The saturation field of a Heisenberg magnet on an infinite decorated chain of four sites per cell

Site i has spin sᵢ and spin vector Sᵢ (ħ = 1). H is the sum of h over all shifts of the site numbers by multiples of 4. When −BΣᵢ Sᵢᶻ is added, the fully polarized state is a ground state exactly when B ≥ B*. Enclose B* for
  (a) h = S₁·S₂ + S₁·S₄ + S₂·S₃ + S₃·S₇ + S₄·S₇, with all spins 1/2
  (b) h = S₁·S₂ + S₁·S₄ + S₂·S₃ + 3S₃·S₇ + S₄·S₇, with all spins 1
  (c) h = S₁·S₂ + S₁·S₄ + 2S₂·S₃ + 2S₃·S₇ + 3S₄·S₇, with spin 5/2 on sites 1, 3 and 4; 1/2 on site 2
  (d) h = S₁·S₂ + S₁·S₄ + 2S₂·S₃ + S₃·S₇ + S₄·S₇, with all spins 1/2

Bounds are rounded outwards (lower ones down, upper ones up). Percentages come from the rounded numbers as printed.

(a) Put nᵢ = sᵢ − Sᵢᶻ ≥ 0 and let J be the couplings. Counted from the polarized state, the energy is Σ Jnᵢnⱼ + Σ (B − Σⱼ Jsⱼ)nᵢ plus the transverse exchange. With |A|² = A†A, that exchange is the cross part of W/2, where
  W = (1/2)|2S₁⁺ + S₂⁺|² + (1/2)|2S₁⁺ + S₄⁺|² + (1/4)|4S₂⁺ + S₃⁺|² + |S₃⁺ + S₇⁺|² + (1/4)|4S₄⁺ + S₇⁺|² + translates.
The rest of W is Σ κᵢSᵢ⁻Sᵢ⁺, and Sᵢ⁻Sᵢ⁺ = nᵢ(2sᵢ + 1 − nᵢ) ≤ 2sᵢnᵢ. Both W and Σ Jnᵢnⱼ are nonnegative and can be dropped. So no number of flips lowers the energy once B ≥ Σⱼ Jsⱼ + κᵢsᵢ at every site:
site | Σⱼ Jsⱼ | κᵢ | field
1 | 1 | 2 + 2 = 4 | 3
2 | 1 | 1/2 + 4 = 9/2 | 13/4
3 | 2 | 1/4 + 1 + 1 + 1/4 = 5/2 | 13/4
4 | 1 | 1/2 + 4 = 9/2 | 13/4
So B* ≤ 13/4.

One magnon, made by Σ uᵢSᵢ⁻, lowers the energy if B < Σ Jsᵢsⱼ(uᵢ − uⱼ)²/Σ sᵢuᵢ². With u = (0, −1, 4, 1), changing sign from cell to cell,
  B* ≥ [(1/2)·1² + (1/2)·5² + (1/4)·8²]/[1² + (1/2)·4²] = 29/9 ≥ 3.2222.

Hence 3.2222 ≤ B* ≤ 3.25, a gap of 0.86% of the lower bound.

(b) Now
  W = |S₁⁺ + S₂⁺|² + |S₁⁺ + S₄⁺|² + (1/4)|4S₂⁺ + S₃⁺|² + 3|S₃⁺ + S₇⁺|² + (1/4)|4S₄⁺ + S₇⁺|² + translates.
It is enough that B reach these fields:
site | Σⱼ Jsⱼ | κᵢ | field
1 | 2 | 1 + 1 = 2 | 4
2 | 2 | 1 + 4 = 5 | 7
3 | 8 | 1/4 + 3 + 3 + 1/4 = 13/2 | 29/2
4 | 2 | 1 + 4 = 5 | 7
So B* ≤ 29/2.

With u = (0, −1, 8, 1), changing sign from cell to cell,
  B* ≥ [2·1² + 2·9² + 3·16²]/[2·1² + 8²] = 466/33 ≥ 14.1212.

Hence 14.1212 ≤ B* ≤ 14.5, a gap of 2.7% of the lower bound.

(c) Now
  W = |S₁⁺ + S₂⁺|² + (1/4)|4S₁⁺ + S₄⁺|² + (1/2)|4S₂⁺ + S₃⁺|² + 2|S₃⁺ + S₇⁺|² + (3/20)|2S₄⁺ + S₇⁺|² + (9/10)|3S₄⁺ + S₇⁺|² + translates.
It is enough that B reach these fields:
site | Σⱼ Jsⱼ | κᵢ | field
1 | 3 | 1 + 4 = 5 | 31/2
2 | 15/2 | 1 + 8 = 9 | 12
3 | 37/2 | 1/2 + 2 + 2 + 3/20 + 9/10 = 111/20 | 259/8
4 | 10 | 1/4 + 3/5 + 81/10 = 179/20 | 259/8
So B* ≤ 259/8.

With u = (0, −1, 6, 2), changing sign from cell to cell,
  B* ≥ [(5/4)·1² + (25/4)·2² + (5/2)·7² + (25/2)·12² + (75/4)·8²]/[(1/2)·1² + (5/2)·6² + (5/2)·2²] ≥ 31.3308.

Hence 31.3308 ≤ B* ≤ 32.375, a gap of 3.3% of the lower bound.

(d) Now
  W = (1/4)|4S₁⁺ + S₂⁺|² + |S₁⁺ + S₄⁺|² + (4/7)|2S₂⁺ + S₃⁺|² + (2/7)|3S₂⁺ + S₃⁺|² + |S₃⁺ + S₇⁺|² + (1/4)|4S₄⁺ + S₇⁺|² + translates.
It is enough that B reach these fields:
site | Σⱼ Jsⱼ | κᵢ | field
1 | 1 | 4 + 1 = 5 | 7/2
2 | 3/2 | 1/4 + 16/7 + 18/7 = 143/28 | 227/56
3 | 5/2 | 4/7 + 2/7 + 1 + 1 + 1/4 = 87/28 | 227/56
4 | 1 | 1 + 4 = 5 | 7/2
So B* ≤ 227/56.

With u = (0, −2, 5, 1), changing sign from cell to cell,
  B* ≥ [(1/4)·2² + (1/4)·1² + (1/2)·7² + (1/4)·10² + (1/4)·6²]/[(1/2)·2² + (1/2)·5² + (1/2)·1²] = 239/60 ≥ 3.9833.

Hence 3.9833 ≤ B* ≤ 4.0536, a gap of 1.8% of the lower bound.